The order of the low levels of OHe⁸⁺ at R = 0.4 bohr

Two electrons move in the continuum around fixed nuclei: O and He are a distance R apart, where R = 0.4. In atomic units Ĥ = h₁ + h₂ + 1/r₁₂, with h = −∇²/2 − 8/r_O − 2/r_He. Energies omit the nuclear repulsion, 16/0.4 = 40. The point group is C∞v, of whose rotations about the z axis only multiples of 45° are used to sort the states. Levels are numbered 1¹Σ⁺, 2¹Σ⁺, … in each sector. How much of their order can be proved?

Bounds are rounded outwards (lower ones down, upper ones up). Gaps come from the printed numbers.

The states of h below −4.3 are counted by the eigenvalues above 1 of its Birman–Schwinger kernel. Expanding that in 1300 Sturmians, with a bound on the rest, shows that eigenvalue number 15 is at most 0.871, so there are only 14: 6×σ + 3×π + δ. Gaussian orbitals |i⟩ approximate those, and 5×σ + 3×π + δ more allow for correlation. Bounds on their residuals prove h ≥ Σ eᵢ|i⟩⟨i| − 4.3(1 − P), where P projects on all 27. These are the main ones used below, with their radius about the centre of charge, their mean inverse distance from each kind of centre (which shows where they sit) and their e:

orbital | √⟨r²⟩ | ⟨1/r_O⟩ | ⟨1/r_He⟩ | e
1σ | 0.226 | 7.99 | 2.59 | −37.064
2σ | 0.528 | 2.52 | 3.52 | −13.885
1π | 0.605 | 2.22 | 1.79 | −11.361
3σ | 0.754 | 2.14 | 1.30 | −10.488
4σ | 1.3 | 1.10 | 1.31 | −5.862
5σ | 1.1 | 1.19 | 1.27 | −5.776
2π | 1.1 | 1.12 | 1.15 | −5.615
1δ | 1.2 | 1.07 | 1.01 | −5.404

Without repulsion a configuration has its bare energy, the sum of its e. A state with an electron outside P is only known to lie above −37.064 − 4.3 = −41.364, a ceiling on every bound from these orbitals. Bazley's projection restores part of the repulsion: by Cauchy–Schwarz, 1/r₁₂ is at least the operator that is (Q r₁₂ Q)⁻¹ on a set Q of configurations and 0 elsewhere, so that replacement lowers every level. Here Q holds all 729 products, and the true Ĥ in the same space gives upper bounds (6.3 s). Each gap is relative to the level's distance below the one-electron ion at −37.061.

level | leading configuration (uncertified) | its bare energy | lower | upper | gap
1¹Σ⁺ | (1σ)² over 99% | −37.064 − 37.064 = −74.128 | −69.619 | −69.270 | 1.1%
1³Σ⁺ | 1σ 2σ over 99% | −37.064 − 13.885 = −50.949 | −48.974 | −48.944 | 0.25%
2¹Σ⁺ | 1σ 2σ 98% | −37.064 − 13.885 = −50.949 | −48.601 | −48.479 | 1.1%
1³Π | 1σ 1π 99% | −37.064 − 11.361 = −48.425 | −46.535 | −46.510 | 0.26%
1¹Π | 1σ 1π 98% | −37.064 − 11.361 = −48.425 | −46.314 | −46.241 | 0.80%
2³Σ⁺ | 1σ 3σ 99% | −37.064 − 10.488 = −47.552 | −45.937 | −45.918 | 0.21%
3¹Σ⁺ | 1σ 3σ 98% | −37.064 − 10.488 = −47.552 | −45.695 | −45.623 | 0.84%
3³Σ⁺ | 1σ 4σ 96% | −37.064 − 5.862 = −42.926 | −41.982 | −41.936 | 0.94%
4¹Σ⁺ | 1σ 4σ 99% | −37.064 − 5.862 = −42.926 | −41.911 | −41.826 | 1.8%
4³Σ⁺ | 1σ 5σ 97% | −37.064 − 5.776 = −42.840 | −41.761 | −41.686 | 1.6%
5¹Σ⁺ | 1σ 5σ over 99% | −37.064 − 5.776 = −42.840 | −41.747 | −41.662 | 1.8%
2³Π | 1σ 2π over 99% | −37.064 − 5.615 = −42.679 | −41.649 | −41.580 | 1.5%
2¹Π | 1σ 2π over 99% | −37.064 − 5.615 = −42.679 | −41.638 | −41.563 | 1.7%
1³Δ | 1σ 1δ over 99% | −37.064 − 5.404 = −42.468 | −41.482 | −41.414 | 1.6%
1¹Δ | 1σ 1δ over 99% | −37.064 − 5.404 = −42.468 | −41.478 | −41.409 | 1.6%

The same calculation puts every other level at −41.367 or above, so exactly 5·1 + 3·2 + 4·3 + 3·6 = 41 states lie lower, counting each level's spin and spatial degeneracy. The proved order is 1¹Σ⁺ < 1³Σ⁺ < 2¹Σ⁺ < 1³Π < 1¹Π < 2³Σ⁺ < 3¹Σ⁺ < 3³Σ⁺ < 4¹Σ⁺ < {4³Σ⁺, 5¹Σ⁺} < {2³Π, 2¹Π} < {1³Δ, 1¹Δ}, with overlapping enclosures in braces.

Separate Temple–Lehmann bounds with correlated Gaussians narrow 1¹Σ⁺ to [−69.2807890, −69.2807458], 1³Σ⁺ to [−48.949260, −48.948270], 2¹Σ⁺ to [−48.49157, −48.49093], 1³Π to [−46.513369, −46.512541] and 3¹Σ⁺ to [−45.62960, −45.62879].

Where one configuration makes up at least half of both a triplet and a singlet of the same symmetry, the best of these enclosures test Hund's rule. The means are those of the pure configuration in each spin:

configuration | levels | ⟨r₁₂⟩ | ⟨1/r₁₂⟩ | singlet − triplet | lower level
1σ 2σ | 1³Σ⁺, 2¹Σ⁺ | 0.577, 0.531 | 2.04, 2.57 | [0.456700, 0.458330] | triplet
1σ 1π | 1³Π, 1¹Π | 0.609, 0.570 | 1.97, 2.31 | [0.198541, 0.272369] | triplet
1σ 3σ | 2³Σ⁺, 3¹Σ⁺ | 0.710, 0.693 | 1.67, 2.03 | [0.28840, 0.30821] | triplet
1σ 4σ | 3³Σ⁺, 4¹Σ⁺ | 1.25, 1.24 | 0.998, 1.09 | [0.025, 0.156] | triplet
1σ 5σ | 4³Σ⁺, 5¹Σ⁺ | 1.04, 1.04 | 1.16, 1.20 | [−0.061, 0.099] | undecided
1σ 2π | 2³Π, 2¹Π | 1.07, 1.07 | 1.11, 1.13 | [−0.058, 0.086] | undecided
1σ 1δ | 1³Δ, 1¹Δ | 1.10, 1.10 | 1.06, 1.07 | [−0.064, 0.073] | undecided